10 to 42 fermions held together by a linear potential

N identical fermions move in the three-dimensional continuum at zero total momentum, with H = Σpᵢ²/2m + Σv(rᵢⱼ) over all pairs and v(r) = r. Units are ħ = m = 1. They have four spin states. Bound the bottom E of the spectrum when these hold 3 + 3 + 2 + 2, 4 + 4 + 4 + 1, 7 + 7 + 3 + 1 or 20 + 18 + 3 + 1 particles.

Bounds are rounded outwards (lower ones down, upper ones up), with each boson energy in the summary rounded up. Gaps come from the printed numbers.

Pairs. At zero total momentum H is the sum over pairs of ap² + v with a = 2/N (Hall–Post), so an even pair is above that operator's lowest even level, and an odd pair above its lowest odd one. Even pairs outnumber odd ones by at most Σ(column − row) over the Young diagram whose columns are the spin populations.
Stars. H is also half the sum, over each choice of a central particle, of the others moving independently around it in ap² + v with a = 1/(N − 1) (Lévy-Leblond). They must fill its levels by Pauli's rule. Let Fₙ be the sum of the lowest n states; labels such as 1p count the levels within a partial wave. A spin state with n particles then contributes [(N − n)Fₙ + nFₙ₋₁]/2.
Upper bounds come from determinants of oscillator orbitals, the lowest being exp(−r²/2s), filled in the order x, y, z, xx, xy, xz, yy, …. With Q quanta, their internal kinetic energy is (Q + (3/2)(N − 1))/2s, and their potential energy is a sum of Talmi integrals Iₖ, the means of v in the densities r²ᵏ exp(−r²/2s). As v is concave in r², any tangent α + λr² lies above it, and that solvable problem bounds E from the same side (envelope theory).

N = 3 + 3 + 2 + 2. At a = 1/5 the even and odd levels are at least 1.367 and 1.965. The diagram gives 5, so at least 20 of the 45 pairs are odd, and E ≥ 25 × 1.367 + 20 × 1.965 ≥ 73.47. At a = 1/9 the lowest states are at or above 1.124 (1s) and 1.615 (1p ×3), so E ≥ 7 F₃ + 11 F₂ + 2 F₁ = 7 × 4.354 + 11 × 2.739 + 2 × 1.124 ≥ 62.85. The determinant has Q = 6 and ⟨H⟩ = 9.75/s + (87/4)I₀ + (33/2)I₁ + (27/4)I₂. At s = 0.369, I₀, I₁, … ≈ 0.969356, 1.29247, 1.55097, so ⟨H⟩ ≈ 26.423 + 52.878 and E ≤ 79.31. The tangent at r = 1.23 has α ≈ 0.6150 and λ ≈ 0.4065, so E ≤ 45α + 19.5√(20λ) ≤ 83.28.

N = 4 + 4 + 4 + 1. At a = 2/13 the even and odd levels are at least 1.252 and 1.801. The diagram gives −3, so on average at least 40.5 of the 78 pairs are odd, and E ≥ 37.5 × 1.252 + 40.5 × 1.801 ≥ 119.8. At a = 1/12 the lowest states are at or above 1.021 (1s) and 1.468 (1p ×3), so E ≥ 13.5 F₄ + 6 F₃ + 6 F₁ = 13.5 × 5.425 + 6 × 3.957 + 6 × 1.021 ≥ 103.1. The determinant has Q = 9 and ⟨H⟩ = 13.5/s + (123/4)I₀ + 36I₁ + (45/4)I₂. At s = 0.313, I₀, I₁, … ≈ 0.89278, 1.1904, 1.4284, so ⟨H⟩ ≈ 43.13 + 86.38 and E ≤ 129.6. The tangent at r = 1.16 has α ≈ 0.5800 and λ ≈ 0.4310, so E ≤ 78α + 27√(26λ) ≤ 135.7.

N = 7 + 7 + 3 + 1. At a = 1/9 the even and odd levels are at least 1.124 and 1.615. The diagram gives −29, so at least 91 of the 153 pairs are odd, and E ≥ 62 × 1.124 + 91 × 1.615 ≥ 216.6. At a = 1/17 the lowest states are at or above 0.909 (1s), 1.307 (1p ×3), 1.589 (2s) and 1.652 (1d ×5), so E ≥ 11 F₇ + 7 F₆ + 7.5 F₃ + 1.5 F₂ + 8.5 F₁ = 11 × 9.723 + 7 × 8.071 + 7.5 × 3.523 + 1.5 × 2.216 + 8.5 × 0.909 ≥ 200.9. The determinant has Q = 20 and ⟨H⟩ = 22.75/s + (2809/64)I₀ + (1177/16)I₁ + (167/32)I₂ + (405/16)I₃ + (321/64)I₄. At s = 0.267, I₀, I₁, … ≈ 0.82457, 1.0994, 1.3193, 1.5078, 1.6753, so ⟨H⟩ ≈ 85.21 + 170.52 and E ≤ 255.8. The tangent at r = 1.17 has α ≈ 0.5850 and λ ≈ 0.4274, so E ≤ 153α + 45.5√(36λ) ≤ 268.0.

N = 20 + 18 + 3 + 1. At a = 1/21 the even and odd levels are at least 0.847 and 1.218. The diagram gives −319, so at least 590 of the 861 pairs are odd, and E ≥ 271 × 0.847 + 590 × 1.218 ≥ 948. At a = 1/41 the lowest states are at or above 0.678 (1s), 0.974 (1p ×3), 1.185 (2s), 1.231 (1d ×5), 1.416 (2p ×3) and 1.464 (1f ×7), so E ≥ 11 F₂₀ + 10 F₁₉ + 12 F₁₈ + 9 F₁₇ + 19.5 F₃ + 1.5 F₂ + 20.5 F₁ = 11 × 25.436 + 10 × 23.972 + 12 × 22.508 + 9 × 21.044 + 19.5 × 2.626 + 1.5 × 1.652 + 20.5 × 0.678 ≥ 1046. The determinant has Q = 86 and ⟨H⟩ ≈ 73.75/s + 2157 √s. At s = 0.167, ⟨H⟩ ≈ 441.6 + 881.5 and E ≤ 1324. The tangent at r = 1.07 has α ≈ 0.5350 and λ ≈ 0.4673, so E ≤ 861α + 147.5√(84λ) ≤ 1385.

Summary. The first bound puts every pair in the even level. The gap is between the best lower bound and the upper one, relative to the trial state's kinetic energy.
N | no Pauli rule | parity | stars | upper bound | gap
3 + 3 + 2 + 2 | 61.51 | 73.47 | 62.85 | 79.31 | 22% (parity)
4 + 4 + 4 + 1 | 97.6 | 119.8 | 103.1 | 129.6 | 23% (parity)
7 + 7 + 3 + 1 | 171.9 | 216.6 | 200.9 | 255.8 | 46% (parity)
20 + 18 + 3 + 1 | 729 | 948 | 1046 | 1324 | 63% (stars)
Subtracting the energy of a Gaussian state of as many bosons proves that antisymmetry costs at least 73.47 − 61.71 = 11.76 for N = 10, 119.8 − 98.0 = 21.8 for N = 13, 216.6 − 172.5 = 44.1 for N = 18 and 1046 − 732 = 314 for N = 42.